Pairing of 6 active electrons in shells of a cubic grain: quasi-spin bounds

Above eleven frozen levels, the model keeps four levels at ε = 0, 2, 3, 5 (in model units), with room for 3, 6, 4, 6 time-reversed pairs. Of the 6 electrons, one in level 1 and one in level 2 stay unpaired (seniority 2), and their fixed energy 2 is left out. With p_j pairs in level j, and S₊ = Σ S_j₊ creating a pair in any state,
H = 4 p₂ + 6 p₃ + 10 p₄ − G S₊S₋, G = 1.5.
Bound the lowest energy E in this sector.

Bounds are rounded outwards (lower ones down, upper ones up), and the terms that go into them to the safe side. Gaps come from the printed numbers, unless stated otherwise.

Blocking leaves Ω = 2, 5, 4, 6 places for 2 pairs. The levels are quasi-spins 1, 5/2, 2, 3, with S_j₊S_j₋ = p_j(Ω_j − p_j + 1). The Fermi sea p = (2, 0, 0, 0) gives E ≤ 0 − 1.5·(2·1) = −3. The total quasi-spin is ≤ 17/2, so its Casimir gives S₊S₋ ≤ 2·16 = 32 and E ≥ 0 − 1.5·32 = −48. The state φ that attains 32 fills each level to 2/17, and has energy (2/17)·104 − 48 ≤ −35.7.

Cauchy–Schwarz. With weights w = 0.151, 0.315, 0.232, 0.302 of sum 1, S₊S₋ ≤ Σ S_j₊S_j₋/w_j, so H ≥ Σ f_j(p_j) with convex f_j:
f₁ = −(1.5/0.151) p(3 − p), increments −19.9, 0
f₂ = 4 p − (1.5/0.315) p(6 − p), increments −19.8, −10.3, −0.8, 8.8, 18.3
f₃ = 6 p − (1.5/0.232) p(5 − p), increments −19.9, −6.9, 6.0, 18.9
f₄ = 10 p − (1.5/0.302) p(7 − p), increments −19.8, −9.9, 0.1, 10.0, 19.9, 29.9
The 2 smallest increments end at −19.9 (next: −19.8) and give p = (1, 0, 1, 0), so E ≥ −19.87 + 0 − 19.87 + 0 ≥ −39.74.

Schur complement. The state φ draws 2 of 17 places without replacement, so its energy variance is (2·15/16)·[824/17 − (104/17)²] ≤ 20.71. Orthogonal to φ the quasi-spin is ≤ 15/2, so S₊S₋ ≤ 1·15 and H ≥ 0 − 1.5·15 = −22.5. With φ's energy rounded down, the lower root of (−35.765 − E)(−22.5 − E) = 20.71 gives E ≥ −37.18.

Two-level pieces. Write H as a sum of three pieces, each with one step of the spectrum and a share of G, so that E is at least the sum of their minima. With q pairs above level k, a piece is tridiagonal in q, for two quasi-spins that Perron–Frobenius makes maximal.
k | piece | quasi-spins | q | lowest ≥
1 | 4 q − 0.585 S₊S₋ | 1, 15/2 | 0 to 2 | −12.075
2 | 2 q − 0.345 S₊S₋ | 7/2, 5 | 0 to 2 | −9.007
3 | 4 q − 0.57 S₊S₋ | 11/2, 3 | 0 to 2 | −16.041
Piece 1 has diagonal (−1.17, −5.945, −8.38) and off-diagonal −0.585·(√30, √56). Shifted by 12.075, its pivots are 10.9, 5.19, 0.0014 > 0.
Piece 2 has diagonal (−4.14, −3.865, −2.21) and off-diagonal −0.345·(√120, √126). Shifted by 9.007, its pivots are 4.87, 2.21, 0.0028 > 0.
Piece 3 has diagonal (−11.4, −5.69, 2.3) and off-diagonal −0.57·(√120, √110). Shifted by 16.041, its pivots are 4.64, 1.95, 0.015 > 0.
Summing all three, E ≥ −37.13.

Barta. No off-diagonal element of H is positive, so E is at least the least local energy Hψ/ψ of any ψ > 0. With the amplitude Π x_j^p_j on each placement of the 2 pairs, Hψ/ψ = Σ 2ε_j p_j − G[2 + (Σ p_j/x_j)(Σ (Ω_j − p_j) x_j)]. For x = 1, 0.8321, 0.7677, 0.6648, the five lowest of the 10 fillings p and the highest are
(0, 2, 0, 0): 8 − 1.5·(2 + 2.40356·11.5559) ≥ −36.663
(0, 0, 2, 0): 12 − 1.5·(2 + 2.60519·11.6847) ≥ −36.662
(2, 0, 0, 0): 0 − 1.5·(2 + 2·11.2201) ≥ −36.661
(0, 0, 0, 2): 20 − 1.5·(2 + 3.00843·11.8905) ≥ −36.658
(0, 1, 1, 0): 10 − 1.5·(2 + 2.50438·11.6203) ≥ −36.653
(1, 0, 0, 1): 10 − 1.5·(2 + 2.50422·11.5553) ≥ −36.406
So E ≥ −36.663.

The projected BCS state (S₁₊ + 0.84 S₂₊ + 0.77 S₃₊ + 0.67 S₄₊)²|blocked⟩/2! has a squared norm of about 52.6, the t² coefficient of (1 + t)² (1 + 0.7056 t)⁵ (1 + 0.5929 t)⁴ (1 + 0.4489 t)⁶. It has ⟨p⟩ ≈ 0.365, 0.664, 0.451, 0.520 and, from unrounded values, Σ 2ε_j⟨p_j⟩ ≤ 10.5617 and ⟨S₊S₋⟩ ≥ 31.44019, so E ≤ 10.5617 − 1.5·31.44019 ≤ −36.598. Barta's least and greatest local energies Hψ/ψ for a converged ψ > 0 (10 components, 10 ms) give −36.600 ≤ E ≤ −36.599, with ⟨p⟩ ≈ 0.367, 0.661, 0.455, 0.517. That upper bound is a gain of 33.599 on the sea, of which this projected state misses 0.0030%.

The column G = 1.5 gives the gap from each lower bound above to −36.599, as a share of that gain. The other two use their own gains, and retuned, unrounded bounds.
method | G = 0.375 | G = 1.5 | G = 6 | time
Casimir | 331% | 34% | 7.2% | <1 ms
Cauchy–Schwarz | 38% | 9.3% | 7.2% | 30 ms
Schur | 182% | 1.7% | 0.015% | <1 ms
two-level pieces | 50% | 1.6% | 0.073% | 30 ms
Barta | 15% | 0.19% | 0.0083% | 10 ms